Density-matrix bounds for the cyclobutadiene radical cation (C₄H₄⁺) as its C1–C2 and C3–C4 bonds stretch, (7e, 8o)

The model geometry is planar D2h, with these bond lengths in Å: C1–C2, C3–C4 1.38; C1–C4, C2–C3 1.50; C1–H1, C2–H2, C3–H3, C4–H4 1.09. Angle: H1–C1–C2 135°. From there C1–C2 and C3–C4 are set to r = 1.3, 1.38, 1.5, 1.7, 1.8, 2 and 2.1 Å, with the other exactly given coordinates fixed. At each point H is the Coulomb Hamiltonian of 7 electrons in the 8 natural orbitals of a ²B₁g CASSCF/6-31G solution, with 10 inner orbitals (3 ag, 2 b₃g, 3 b₁u, 2 b₂u) kept full. The orbitals are instead those of ²B₂g at 1.7, 1.8, 2 and 2.1 Å. This finite model is defined by its integrals in double precision, and its lower bounds say nothing about the continuum.

Orbitals at 1.38 Å (D2h labels; main atomic weights):
1 (ag): σ(C1–C2, C3–C4); C 2p 89%, C 2s 10%
2 (b₂u): σ(C1–C2, C3–C4); C 2p 71%, C 2s 26%
3 (b₃u): π(C–C); C 2p 100%
4 (b₁g), 5 (b₂g): mixed π; C 2p 99%
6 (au): π*(C–C); C 2p 100%
7 (b₁u): σ*(C1–C2, C3–C4); C 2p 58%, C 2s 39%
8 (b₃g): σ*(C1–C2, C3–C4); C 2p 63%, C 2s 35%

E(r) is H's lowest doublet eigenvalue, in millihartree (mEh) from −153.335 hartree. The correlation energy will mean its depth below Φ, the high-spin determinant of these orbitals with most weight in that state. How do the lower bounds hold up along this path, and what do they prove about its shape?

Energy bounds are rounded outwards (lower ones down, upper ones up). The gaps and percentages that follow come from the printed numbers.

⟨H⟩ is linear in the one- and two-electron density matrices (the moments), so its minimum under conditions that every state obeys is a lower bound, here certified in interval arithmetic. The minimizing moments are called the optimum. With annihilators a, occupations n = a†a and their total N, ⟨B†B⟩ ≥ 0 for any linear combination B of monomials aa (D), a†a† (Q) or a†a (G). For aaa (T1) or a†aa (T2), the three-electron terms cancel in ⟨B†B + BB†⟩ ≥ 0. With S_z = S = 1/2, the sum rules are ⟨X(N↑ − 4)⟩ = ⟨X(N↓ − 3)⟩ = ⟨XS₊⟩ = 0 for X = 1 or a†a.

Full CI gives the trial state Ψ, which is numerically exact, so the gaps below are the lower bounds' own slack.
r | state | natural occupations | weight of Φ | correlation energy | E ≤
1.3 Å | ²B₁g | 1.98 1.98 1.95 0.98 0.05 0.03 0.02 0.02 | 0.95 | 83.4 | −69.617
1.38 Å | ²B₁g | 1.98 1.98 1.93 0.97 0.06 0.03 0.02 0.02 | 0.93 | 95.3 | −95.066
1.5 Å | ²B₁g | 1.97 1.97 1.91 0.96 0.08 0.05 0.03 0.03 | 0.91 | 115 | −87.308
1.7 Å | ²B₂g | 1.95 1.95 1.88 0.97 0.10 0.06 0.05 0.04 | 0.87 | 124 | −57.671
1.8 Å | ²B₂g | 1.94 1.93 1.88 0.97 0.10 0.07 0.06 0.05 | 0.85 | 136 | −32.04
2 Å | ²B₂g | 1.91 1.89 1.86 0.98 0.12 0.10 0.09 0.07 | 0.81 | 162 | 28.88
2.1 Å | ²B₂g | 1.89 1.86 1.85 0.98 0.15 0.11 0.10 0.07 | 0.79 | 177 | 59.71

Lower bounds, with each gap as a share of the correlation energy:
r | DQ | DQG | DQG+T1 | DQG+T1+T2
1.3 Å | −449 (455%) | −75.41 (6.9%) | −71.79 (2.6%) | −69.811 (0.23%)
1.38 Å | −644 (576%) | −102.75 (8.1%) | −98.09 (3.2%) | −95.409 (0.36%)
1.5 Å | −857 (669%) | −100.38 (11%) | −92.70 (4.7%) | −88.133 (0.72%)
1.7 Å | −1078 (823%) | −76.94 (16%) | −65.23 (6.1%) | −59.395 (1.4%)
1.8 Å | −1157 (827%) | −53.8 (16%) | −41.22 (6.8%) | −34.44 (1.8%)
2 Å | −1267 (800%) | 0.3 (18%) | 14.76 (8.7%) | 24.36 (2.8%)
2.1 Å | −1307 (772%) | 26.6 (19%) | 42.05 (10%) | 53.61 (3.4%)
mean seconds | 0.3 | 0.6 | 1.1 | 6.6

Next is the DQG optimum, uncertified. An eigenvalue is the least value of a condition's mean square over B with coefficients of norm 1 (– if above −10⁻⁵). At 2.1 Å another doublet is so close that the optimum may resemble a mixture of states.
r | DQG gap | largest difference from Ψ's occupations | T1 eigenvalue | T2 eigenvalue | gap closed by T1
1.3 Å | 5.793 | 0.019 | −0.0055 | −0.0065 | 62%
1.38 Å | 7.684 | 0.035 | −0.0095 | −0.0090 | 61%
1.5 Å | 13.072 | 0.12 | −0.022 | −0.023 | 59%
1.7 Å | 19.269 | 0.055 | −0.027 | −0.030 | 61%
1.8 Å | 21.76 | 0.051 | −0.029 | −0.038 | 58%
2 Å | 28.58 | 0.070 | −0.041 | −0.055 | 51%
2.1 Å | 33.11 | 0.11 | −0.047 | −0.062 | 47%

At 1.38 Å, Ψ has the leading weights |22210000⟩ 0.933, |22101100⟩ 0.018, |22012000⟩ 0.014 (digits are occupations of that point's natural orbitals, in order). The DQG optimum violates T1, for example on orbitals 3 [π(C–C)], 4 [mixed π] and 6 [π*(C–C)]. For B = a₆↑a₄↑a₃↑ (braces are anticommutators), {B†, B} = n₃↑n₄↑n₆↑ + (1−n₃↑)(1−n₄↑)(1−n₆↑) = 1 − n₃↑ − n₄↑ − n₆↑ + n₃↑n₄↑ + n₃↑n₆↑ + n₄↑n₆↑ has the rounded mean 0.000 in Ψ, but −0.005 in that optimum. Alone, this inequality gives E ≥ −102.67, closing 1.0% of the gap.

That optimum also violates T2, for example on orbitals 4 [mixed π] and 6 [π*(C–C)]. For B = a†₄↓a₆↑a₄↑, {B†, B} = n₄↑(1−n₄↓)n₆↑ + (1−n₄↑)n₄↓(1−n₆↑) = n₄↓ − n₄↑n₄↓ + n₄↑n₆↑ − n₄↓n₆↑ has the mean 0.005 in Ψ, but −0.004 in that optimum. Alone, this inequality gives E ≥ −102.69, closing 0.8% of the gap.

At 2.1 Å, where the DQG gap is largest in mEh, Ψ has the leading weights |22210000⟩ 0.785, |11211100⟩ 0.035, |22100011⟩ 0.031. The DQG optimum violates T1, for example on orbitals 3 [π(C–C)] and 4, 7 [mixed π]. For B = a₇↑a₄↓a₃↑, {B†, B} = n₃↑n₄↓n₇↑ + (1−n₃↑)(1−n₄↓)(1−n₇↑) = 1 − n₃↑ − n₄↓ − n₇↑ + n₃↑n₄↓ + n₃↑n₇↑ + n₄↓n₇↑ has the mean 0.018 in Ψ, but −0.029 in that optimum. Alone, this inequality gives E ≥ 26.8, closing 0.6% of the gap.

That optimum also violates T2, for example on orbitals 3 [π(C–C)], 4, 7 [mixed π] and 8 [π*(C–C)]. Take B₁ = a†₄↑a₄↓a₃↑ and B₂ = a†₈↑a₇↑a₄↓.
rounded mean of | Ψ | DQG
{B₁†, B₁} = n₃↑(1−n₄↑)n₄↓ + (1−n₃↑)n₄↑(1−n₄↓) = n₄↑ − n₃↑n₄↑ + n₃↑n₄↓ − n₄↑n₄↓ | 0.039 | 0.023
{B₂†, B₂} = n₄↓n₇↑(1−n₈↑) + (1−n₄↓)(1−n₇↑)n₈↑ | 0.041 | −0.003
{B₁†, B₂} = −[n₄↓ + (1−n₄↓)]a†₃↑a†₈↑a₇↑a₄↑ = −a†₃↑a†₈↑a₇↑a₄↑ | −0.022 | −0.026
The last column's −0.003 for B₂ is already impossible, and the cross term makes it worse. For B = B₁ + B₂, ⟨B†B + BB†⟩ = 0.023 − 0.003 − 2×0.026 = −0.032, against 0.036 in Ψ. Alone, this 2×2 block gains next to nothing.

One point's lower bound and another's upper bound enclose E(2.1 Å) − E(1.38 Å), which the trial energies put at 154.776.
conditions | at least | at most | width over that
DQG | 26.6 − (−95.066) = 121.666 | 59.71 − (−102.75) = 162.46 | 26%
DQG+T1 | 42.05 − (−95.066) = 137.116 | 59.71 − (−98.09) = 157.8 | 13%
DQG+T1+T2 | 53.61 − (−95.066) = 148.676 | 59.71 − (−95.409) = 155.119 | 4.2%
DQG+T1 proves that 1.38 Å is the lowest of these points in this orbital space, whereas DQG cannot rule out 1.5 Å.